A wire network of four cells at flux 1/2 per square

· · · 1 ·
1 1 1 1 1
2 1 1 · 3
2 1 4 · ·

Equal digits mark the unit squares of one cell, and thin wires follow the cells' outlines. With f = 1/2 flux quanta per square, bound the lowest eigenvalue λ of (−i d/ds − a)², where a is the vector potential along a wire and junctions are Kirchhoff. In a superconductor, λ sets the Little–Parks shift of Tc.

Bounds are rounded outwards (lower ones down, upper ones up). Percentages come from the printed bounds.

From the picture's lower left corner, the junctions are at A(0, 2), B(4, 2), C(5, 2), D(3, 1), E(1, 0), F(2, 0). A ring of length P whose flux is δ from an integer costs at least (2πδ/P)². Share out each wire's kinetic energy among rings:

cells enclosed | wires | P | flux | level | share | share×level ≥
1 | AC AE BC BD DF′ EF | 18 | 9/2 | π²/324 | 1/2 | 0.0152
3 | BC BC′ | 4 | 1/2 | π²/16 | 1/6 | 0.1028
4 | DF DF′ | 4 | 1/2 | π²/16 | 1/6 | 0.1028
1, 2 | AC AE′ BC BD DF′ EF | 18 | 11/2 | π²/324 | 1/3 | 0.0101
1, 2, 3, 4 | AC AE′ BC′ BD DF EF | 20 | 13/2 | π²/400 | 1/6 | 0.0041

No wire's shares may exceed 1 in all, and each wire collects share×level from every ring through it. The phase θ is for later.

wire | cells beside it | ℓ | θ = 2πf∫x dy | share used | cost per probability
AC | 1 | 9 | −6π | 1 | 0.0152 + 0.0101 + 0.0041 = 0.0294
AE | 1, 2 | 3 | −2π | 1/2 | 0.0152
AE′ | 2 | 3 | 0 | 1/2 | 0.0101 + 0.0041 = 0.0142
BC | 1, 3 | 1 | 0 | 1 | 0.0152 + 0.1028 + 0.0101 = 0.1281
BC′ | 3 | 3 | π | 1/3 | 0.1028 + 0.0041 = 0.1069
BD | 1 | 2 | −3π | 1 | 0.0152 + 0.0101 + 0.0041 = 0.0294
DF | 4 | 2 | −3π | 1/3 | 0.1028 + 0.0041 = 0.1069
DF′ | 1, 4 | 2 | −2π | 1 | 0.0152 + 0.1028 + 0.0101 = 0.1281
EF | 1 | 1 | 0 | 1 | 0.0152 + 0.0101 + 0.0041 = 0.0294

The cheapest wire bounds the whole, so λ ≥ 0.0142, set by AE′. From above, London's trial state has constant modulus. If its phase winds (4, 1, 1, 1) times around the cells, its loop currents 2πj obey Kirchhoff's equations, with lengths as resistances and winding − flux as the source:

18j₁ − 3j₂ − j₃ − 2j₄ = 4 − 9/2
−3j₁ + 6j₂ = 1 − 1
−j₁ + 4j₃ = 1 − 1/2
−2j₁ + 4j₄ = 1 − 1/2

Thus j = (−4, −2, 60, 59)/488, and Σj×(right side) = 123/976. Times 4π², over the total length 26, this gives λ ≤ 0.1914. The windings (4, 1, 0, 1) give the next-lowest value, 0.2039.

Solving on each wire gives an exact count. The levels below k² number Σ⌊kℓ/π⌋ plus the negative pivots of the Hermitian matrix with diagonal Σ cot kℓ and off-diagonals −Σexp(iθ)/sin kℓ.

Here every kℓ is below π, so only the pivots count.

k | pivots, A to F | count
0.2029 | 2.61, 8.62, 4.43, 6.04, 2.59, 0.014 | 0
0.203 | 2.61, 8.62, 4.42, 6.03, 2.59, −0.0054 | 1

The count gives 0.041168 ≤ λ ≤ 0.041209. The rings reach 34% of that upper bound, and London's exceeds it by 364%.

The three methods at this and other fields:

flux f | rings' bound, best shares | λ | London's bound | windings
1/20 | 0.0143 | 0.0240 to 0.0241 | 0.0258 | (1, 0, 0, 0)
1/10 | 0.00685 | 0.0168 to 0.0169 | 0.0183 | (1, 0, 0, 0)
1/5 | 0.0176 | 0.0496 to 0.0497 | 0.0731 | (2, 0, 0, 0)
3/10 | 0.0184 | 0.0634 to 0.0635 | 0.117 | (3, 1, 0, 0)
2/5 | 0.0193 | 0.0525 to 0.0526 | 0.136 | (4, 1, 0, 0)
1/2 | 0.0151 | 0.041168 to 0.041209 | 0.192 | (4, 1, 1, 1)